Inner projections for two particles on a 3-sphere, with dipolar repulsion

Two spin-½ fermions on the surface of a 3-sphere in ℝ⁴ have H = −½(∇₁² + ∇₂²) + V, with V = 0.8/r³ along the chord r, for unit radius. E is the lowest level of symmetry ¹P°, whose states are functions of r times z₁ + z₂.

Bounds are rounded outwards (lower ones down, upper ones up). Gaps come from the printed numbers.

Write the state as f(r) times the free state with orbital momenta 0 and 1. On f, H = 3/2 + K + V, and means ⟨…⟩ have the weight r²(4 − r²)^(3/2) on [0, 2]. Here Krᵏ = ¼k(k + 6) rᵏ − k(k + 1) rᵏ⁻², so Kr = −2/r + (7/4)r and Kr² = −6 + 4r². Its levels are 0, 4, 10, … ⟨Krᵏ⟩ = 0 and ⟨r⟩ = μ = (128/35)/π ≈ 1.164105 give ⟨r⁻¹⟩ = (7/8)μ, ⟨r²⟩ = 3/2, ⟨r³⟩ = (16/9)μ, ⟨r⁴⟩ = 3, ⟨r⁵⟩ = (128/33)μ, ⟨r⁶⟩ = 7 and ⟨r⁷⟩ = (4096/429)μ.

Schwarz's inequality gives V ≥ |g⟩⟨g|/⟨g²/V⟩ for any g. Choosing g = (K − ε)f makes this weaker repulsion solvable: it lifts as many of K's levels above ε as the quadratic form G = ⟨fg⟩ + ⟨g²/V⟩ has negative directions. Try f = 1, with Kf = 0 and 1/V = r³/0.8:
⟨r³f²⟩ = ⟨r³⟩ = (16/9)μ.
So G ≈ 2.5869ε² − ε, negative from 0 to 0.387. Hence E − 3/2 ≥ 0.386.

At ε = 0.927, one level must be lifted:
f = 0.007 + r − 0.15r²
g = −2/r + 0.893511 + 0.823r − 0.46095r²
⟨fg⟩ ≈ ⟨−0.014/r − 1.99375 + 1.19927r + 0.685747r² − 0.5844r³ + 0.0691425r⁴⟩ ≈ −0.58531
⟨g²/V⟩ ≈ ⟨5r − 4.46756r² − 3.11705r³ + 4.14315r⁴ − 0.182998r⁵ − 0.948405r⁶ + 0.265594r⁷⟩ ≈ 0.58469.
G ≈ −0.00062 < 0, so E − 3/2 ≥ 0.927. Bazley's projection on 1, 2, 4, 8 and 16 of K's eigenfunctions gives 0.386, 0.644, 0.852, 0.926 and 0.93697.

Building f from the first n of 1, r, r², …, with Rayleigh–Ritz in r, r², r³, …, encloses E − 3/2. Gaps are relative to V's shift of this level, about 0.937.
n | lower | upper | gap | time
2 | 0.853 | 0.950 | 10% | 10 ms
3 | 0.927 | 0.948 | 2.2% | 10 ms
4 | 0.9360 | 0.9421 | 0.65% | 20 ms
6 | 0.9364 | 0.9378 | 0.15% | 30 ms
8 | 0.93701 | 0.93733 | 0.034% | 30 ms
12 | 0.937291 | 0.937307 | 0.0017% | 70 ms
16 | 0.9372938 | 0.9372956 | 0.00019% | 0.13 s
24 | 0.937294950 | 0.937294981 | 3.3×10⁻⁶% | 0.25 s
So 2.437294950 ≤ E ≤ 2.437294981.